Two-photon Rabi model: can a converged truncation be trusted?

A doublet (σz = ±1, σ₊ = σ₋† = |↑⟩⟨↓|) couples to an untruncated oscillator a. In units of a's quantum,
H = a†a + 6σz + 0.51(a² + a†²)(σ₊ + σ₋).
Among the states that H connects to |1,↓⟩ (one quantum), the lowest level seems to settle when a few are kept. Is that plateau the sector's ground energy?

Bounds are rounded outwards (lower ones down, upper ones up).

a²σ₊ annihilates |1,↓⟩, and a†²σ₊ and a†²σ₋ alternately generate |1,↓⟩, |3,↑⟩, |5,↓⟩, |7,↑⟩, |9,↓⟩, …. In this chain d(n) = ⟨n|H|n⟩ and β(n) = ⟨n−1|H|n⟩², counting sites from 0.
|4j+1,↓⟩: d(2j) = (4j+1) − 6 = 4j − 5, β(2j) = 0.2601(4j+1)(4j).
|4j+3,↑⟩: d(2j+1) = (4j+3) + 6 = 4j + 9, β(2j+1) = 0.2601(4j+3)(4j+2).
Thus d = −5, 9, −1, 13, 3, 17, 7, 21, … and β = 0, 1.5606, 5.202, 10.9242, 18.7272, 28.611, 40.5756, 54.621, ….

Cut after sites 1, 2, 3, 4, 6 and 8, the chain gives the upper bounds −5.1105977, −5.1213609, −5.1234082, −5.1237730, −5.1238765 and −5.1238831.

Further along, a flat wave of alternating sign has about this energy:
n | (d(n) + d(n+1))/2 | β(n+1) | β(n+2) | mean d minus both √β
2 | 6 | 10.9242 | 18.7272 | −1.63
4 | 10 | 28.611 | 40.5756 | −1.72
10 | 22 | 131.6106 | 156.06 | −1.96
20 | 42 | 469.7406 | 514.998 | −2.37
40 | 82 | 1770.2406 | 1857.114 | −3.17
100 | 202 | 10665.6606 | 10877.382 | −5.57
200 | 402 | 42137.7606 | 42557.562 | −9.57
400 | 802 | 167505.9606 | 168341.922 | −17.6
1000 | 2002 | 1043002.5606 | 1045087.002 | −41.6

Far out, d grows as 4j and √β as 2.04j. Put the amplitudes 1, −1, … on the 100 sites from n = 2j, which have 99 links between them. The energy is (Σd − 2Σ√β)/100:
j | Σd | Σ√β ≥ | energy ≤
20 | 18000 | 9113.4 | −2.2
100 | 50000 | 25270.23 | −5.4
200 | 90000 | 45466.23 | −9.3
400 | 170000 | 85858.24 | −17.1
2000 | 810000 | 408994.24 | −79.8
Its leading term is (4 − 198·2.04/100)j ≈ −0.0392j, which tends to −∞. So H has no lower bound in this sector, and −5.1238831 is not a ground-state energy.

Longer cuts give −5.1238837 after site 120, −7.05 after site 200 and −14 after site 400.